Stability against breakup of t t μ⁻ μ⁻

Four point charges move in continuous three-dimensional space, with H = Σ pᵢ²/2mᵢ + Σᵢ<ⱼ qᵢqⱼ/rᵢⱼ and ħ = 1. Particles 1 to 4 are t, t, μ⁻, μ⁻, with charges +1, +1, −1, −1 and masses 26.58, 26.58, 1, 1 in muon masses, so that energies are in muonic hartree. Only Coulomb forces act, and nothing decays. E is the bottom of the spectrum, at zero total momentum, with identical particles symmetric in space. Labels such as 13 name groups of particles. Is there a bound state, and by how much?

All bounds are rounded outwards (lower ones down, upper ones up), with T and the required −V rounded up. Percentages come from the printed numbers and, except the first trial function's, are rounded down.

By the HVZ theorem the continuum starts at the lowest breakup into two fragments. A trial energy proves binding only against lower bounds on those. A fragment with no attraction counts as 0, and a pair with attraction −g/r and ν = 1/mᵢ + 1/mⱼ has −g²/(2ν). Triples are bounded below by a verified local energy (Barta) or by their pairs. Upper bounds come from Gaussians or from their own breakups. Rounded outwards:
13 (t μ⁻), 14, 23, 24: g = 1, ν = 1/26.58 + 1, energy [−0.48188, −0.48187]
123 (t t μ⁻), 124: [−0.54797, −0.54636], at least 13% below its pair 13
134 (t μ⁻ μ⁻), 234: [−0.51027, −0.50753], at least 5.3% below its pair 13

The breakups, up to symmetry, are:
fragments | their charges | energy
13 + 24 | 0, 0 | [−0.96376, −0.96374]
123 + 4 | +1, −1 | [−0.54797, −0.54636]
134 + 2 | −1, +1 | [−0.51027, −0.50753]
12 + 34 | +2, −2 | 0
The lowest is 13 + 24.

A first trial function is exp(−Σ aᵢⱼrᵢⱼ²), with a₁₃ = a₁₄ = a₂₃ = a₂₄ = 0.11 and the rest zero. Its kinetic energy is (3/2)Σaν ≈ (3/2)(4 × 0.11 × 1.038) ≈ 0.685. Each ⟨1/r⟩ is √(8/(πΩ)), where Ω is the pair's resistance in a network of conductances aᵢⱼ: Ω₁₂ = 9.091, Ω₁₃ = Ω₁₄ = Ω₂₃ = Ω₂₄ = 6.818, Ω₃₄ = 9.091. The potential energy is 0.5293 − 4 × 0.6111 + 0.5293 ≈ −1.386. The total, about −0.701, is 27% short of −0.96376.

Sums of such Gaussians, symmetrized and with every aᵢⱼ locally optimized as a random search adds terms, under a growing cap on their widths, give in ball arithmetic the upper bounds U. Margins are relative, and rounded down.
Gaussians | U | margin below −0.96376 | seconds
1 | −0.911 | −5.48% | 0.04
3 | −1.026 | 6.45% | 0.2
8 | −1.058 | 9.77% | 0.8
20 | −1.06510 | 10.5% | 2.5
60 | −1.06610 | 10.6% | 5.9
200 | −1.06615 | 10.6% | 24

U first passes −0.96376 with three Gaussians. The system is bound, by at least 0.102. A separate comparison with the clamped-nuclei curve of H₂ gives E ≥ −1.0994, so the binding energy is at most 0.136.

In the last trial state (⟨1/r⟩ is rounded so as to raise the energy, and ⟨r⟩ is uncertified):
pairs | qᵢqⱼ | ⟨1/r⟩ | ⟨r⟩ | ⟨r⟩ of the pair alone
12 | +1 | 0.59096 | 1.87 | –
13, 14, 23, 24 | −1 | 0.80877 | 1.81 | 1.56
34 | +1 | 0.51185 | 2.51 | –
Its potential energy is thus V ≤ −2.1322, and its kinetic energy is found to be T ≤ 0.85588/m₁ + 0.85588/m₂ + 0.50088/m₃ + 0.50088/m₄. For other masses the same state, best dilated, gives E ≤ −V²/(4T). That proves binding if it's below each breakup whose fragments don't have opposite charges, since a 1/r tail binds any that do. For example:
change | T | E ≤ | those breakups ≥ | verdict
m₁ × 0.8 | 1.0743 | −1.0579 | −0.9595 (13 + 24) | bound
m₁ × 1.25 | 1.0598 | −1.0724 | −0.9673 (13 + 24) | bound
m₃ × 0.8 | 1.1914 | −0.9539 | −0.8702 (13 + 24) | bound
m₃ × 1.25 | 0.96599 | −1.1765 | −1.0788 (13 + 24) | bound
m₁ and m₂ × 0.8 | 1.0823 | −1.0501 | −0.9551 (13 + 24) | bound
m₁ and m₂ × 1.25 | 1.0533 | −1.0790 | −0.9708 (13 + 24) | bound
m₃ and m₄ × 0.8 | 1.3167 | −0.8631 | −0.7767 (13 + 24) | bound
m₃ and m₄ × 1.25 | 0.86581 | −1.3127 | −1.1939 (13 + 24) | bound
At the original masses it's enough that −V ≥ 2.0274 > √(4 × 1.0662 × 0.96376). The repulsions add up to at most 1.103 and can only raise thresholds, so they could all be 9.5% stronger.